Bounds on ground-state correlations in the Hubbard model on the rectangular lattice at n = 3/5

Spin-½ electrons move on an infinite two-dimensional lattice. The bond vectors, in the lattice basis, are of two types:
  α (chains): (1,0), with t = 1
  β (between chains): (0,1), with t = 0.7
Each site has four bonds.

  H = −Σ_bonds t T_ij + Σ_sites U d_i,

with T_ij = Σ_σ (c†_iσ c_jσ + h.c.), n_i = n_i↑ + n_i↓ and d_i = n_i↑ n_i↓. Here U = 2. There are n = 3/5 electrons per site, and e is the ground-state energy per site. What can be proved about ⟨d(00)⟩ and ⟨T(00,01)⟩ and about other local means, in any ground state averaged over the translations and point symmetries of H? Sites are named by position, so 10 is the site at (1,0).

Bounds and proved ranges are rounded outwards (lower ends down, upper ends up), and a tiny safety margin can shift even round values. Percentages and ratios come from the printed numbers.

Averaging also over spin rotations changes none of the means bounded here. The state's expectation values (moments) have the given density, and obey four more kinds of constraint. Minimizing and maximizing a mean over all symmetric moments that do so is a semidefinite program, whose dual certifies the range.

Positivity: ⟨O†O⟩ ≥ 0 for every O on one bond, and for all linear combinations of the following. Operators are taken from windows: those of radius 0 to 3, counted in bonds, around the site 00 hold 1, 5, 13 and 25 sites. The largest supplies c_i; b_i. That of radius 1 supplies S_i; {n_i, n_i²}; c_i c_i; c†_i c_j; c_i c_j; ñ_i c_j; S_i c_j; c†_i c_j c_j; S_i S_j; S_i c_l; S_i b_j. Here a pair i, j is a bond; l is two bonds from i; ñ_i = n_i − 1; b_iσ = (2n_i,−σ − 1)c_iσ; S is the spin. Adjoints and all spin components are included. Positivity is also imposed for all O on the sites 00 01 10 11. These involve 815 moments and give e ≥ −1.171.

Energy: a ground state lies below every trial state. Uncorrelated sites, filled at random so as to minimize just the on-site terms, have energy 0. A Hartree–Fock state with no appreciable local spins and about equal densities on all sites gives e ≤ −1.058. Separate strips holding 7/8 of the bonds, in matrix-product states of bond dimension 120, give e ≤ −1.000. So the moments' energy is held below −1.058.

Stationarity: ⟨[H, O]⟩ = 0 for every number-conserving O. A search among O of low degree gave nine independent equations with no new moments, raising the bound to −1.170. Examples follow. We write P_ij = c†_i↑ c†_i↓ c_j↓ c_j↑ + h.c., X_ij = Σ_σ (c†_iσ c_jσ + h.c.) n_i,−σ, Y_ij = Σ_σ (c†_iσ c_jσ + h.c.)(n_i,−σ − n_j,−σ)², S_ij = ½ c†_i σ c_j + h.c. (σ being the Pauli matrices) and R_kij = c†_k↑ c†_k↓ (c_i↓ c_j↑ + c_j↓ c_i↑) + h.c.
O = Σ_σ n_i,−σ c†_iσ c_jσ − h.c., with i = 20, j = 10, gives after merging equivalent terms
  4⟨d(10)⟩ − ⟨n(10) n(20)⟩ + 4⟨S(10)·S(20)⟩ + 2⟨P(10,20)⟩ + ⟨Y(10,20)⟩ + 1.4⟨X(10,21)⟩ + ⟨X(00,20)⟩ − 0.7⟨n(20) T(10,21)⟩ + 2.8⟨S(20)·S(10,21)⟩ + 1.4⟨R(20,10,21)⟩ − 0.5⟨n(20) T(10,30)⟩ + 2⟨S(20)·S(10,30)⟩ + ⟨R(20,10,30)⟩ = 0.
Without stationarity, the moments found at the lowest and highest ⟨d(00)⟩ make it −0.74 and 0.69.
O = Σ_σ n_i,−σ c†_iσ c_jσ − h.c., with i = 02, j = 01, gives after merging equivalent terms
  2.8⟨d(01)⟩ − 0.7⟨n(01) n(02)⟩ + 2.8⟨S(01)·S(02)⟩ + 1.4⟨P(01,02)⟩ + ⟨Y(01,02)⟩ + 2⟨X(01,12)⟩ + 0.7⟨X(00,02)⟩ − ⟨n(02) T(01,12)⟩ + 4⟨S(02)·S(01,12)⟩ + 2⟨R(02,01,12)⟩ − 0.35⟨n(02) T(01,03)⟩ + 1.4⟨S(02)·S(01,03)⟩ + 0.7⟨R(02,01,03)⟩ = 0.
Without stationarity, the moments found at the lowest and highest ⟨d(00)⟩ make it −0.59 and 0.47.

Stability: the state is a ground state of H − μN for some chemical potential μ, so ⟨O†[H − μN, O]⟩ ≥ 0. This is imposed for linear combinations of one-site operators from the window of radius 1. Since μ is unknown, they have to conserve N. For Hermitian O it is the sum rule ⟨[O, [H, O]]⟩ ≥ 0:
  O = d(00) gives 1.4⟨X(00,01)⟩ + 2⟨X(00,10)⟩ ≥ 0;
  O = n(00) gives 1.4⟨T(00,01)⟩ + 2⟨T(00,10)⟩ ≥ 0.

The table has the proved ranges as constraints are added, and then as some are weakened again.
constraints | ⟨d(00)⟩ | ⟨T(00,01)⟩ | seconds
single bonds and energy | 0.000 to 0.248 | −0.078 to 1.201 | 0.1
positivity and energy | 0.007 to 0.117 | 0.208 to 0.893 | 8
+ stationarity | 0.021 to 0.100 | 0.209 to 0.887 | 9
+ stability | 0.021 to 0.100 | 0.209 to 0.887 | 9
no energy ceiling | 0.000 to 0.301 | −0.371 to 1.038 | 7
no energy ceiling and no stability | 0.000 to 0.301 | −1.035 to 1.038 | 6
For ⟨d(00)⟩, stationarity narrows the range by 28%. With no ceiling it is 3.8 times as wide. For ⟨T(00,01)⟩, stationarity narrows the range by 1.0%. With no ceiling it is 2.1 times as wide, and there stability cuts 32% of the range.

With all constraints, the proved ranges are these, beside uncertified values.
mean | bonds apart | proved range | best trial state
⟨d(00)⟩ | 0 | 0.021 to 0.100 | 0.090
⟨T(00,01)⟩ | 1 | 0.209 to 0.887 | 0.593
⟨T(00,10)⟩ | 1 | 0.530 to 1.015 | 0.823
⟨T(00,20)⟩ | 2 | −0.277 to 0.620 | 0.164
⟨T(01,10)⟩ | 2 | 0.096 to 0.457 | 0.335
⟨T(00,02)⟩ | 2 | −0.463 to 0.470 | −0.069
⟨S(00)·S(01)⟩ | 1 | −0.181 to 0.062 | −0.033
⟨S(00)·S(10)⟩ | 1 | −0.177 to 0.032 | −0.064
⟨S(00)·S(02)⟩ | 2 | −0.260 to 0.113 | −0.0005
⟨S(01)·S(10)⟩ | 2 | −0.159 to 0.071 | −0.011
⟨S(00)·S(20)⟩ | 2 | −0.242 to 0.102 | −0.003
⟨n(00) n(01)⟩ | 1 | 0.143 to 0.509 | 0.316
⟨n(00) n(10)⟩ | 1 | 0.140 to 0.448 | 0.275
⟨n(01) n(10)⟩ | 2 | 0.125 to 0.569 | 0.346
⟨n(00) n(02)⟩ | 2 | 0.000 to 0.735 | 0.359
⟨P(00,01)⟩ | 1 | −0.095 to 0.152 | 0.044

The sign of the spin correlation is left open for ⟨S(00)·S(01)⟩, ⟨S(00)·S(10)⟩, ⟨S(00)·S(02)⟩, ⟨S(01)·S(10)⟩ and ⟨S(00)·S(20)⟩. The energy itself is known to 11% of the 1.058 gained over the uncorrelated sites: −1.170 ≤ e ≤ −1.058.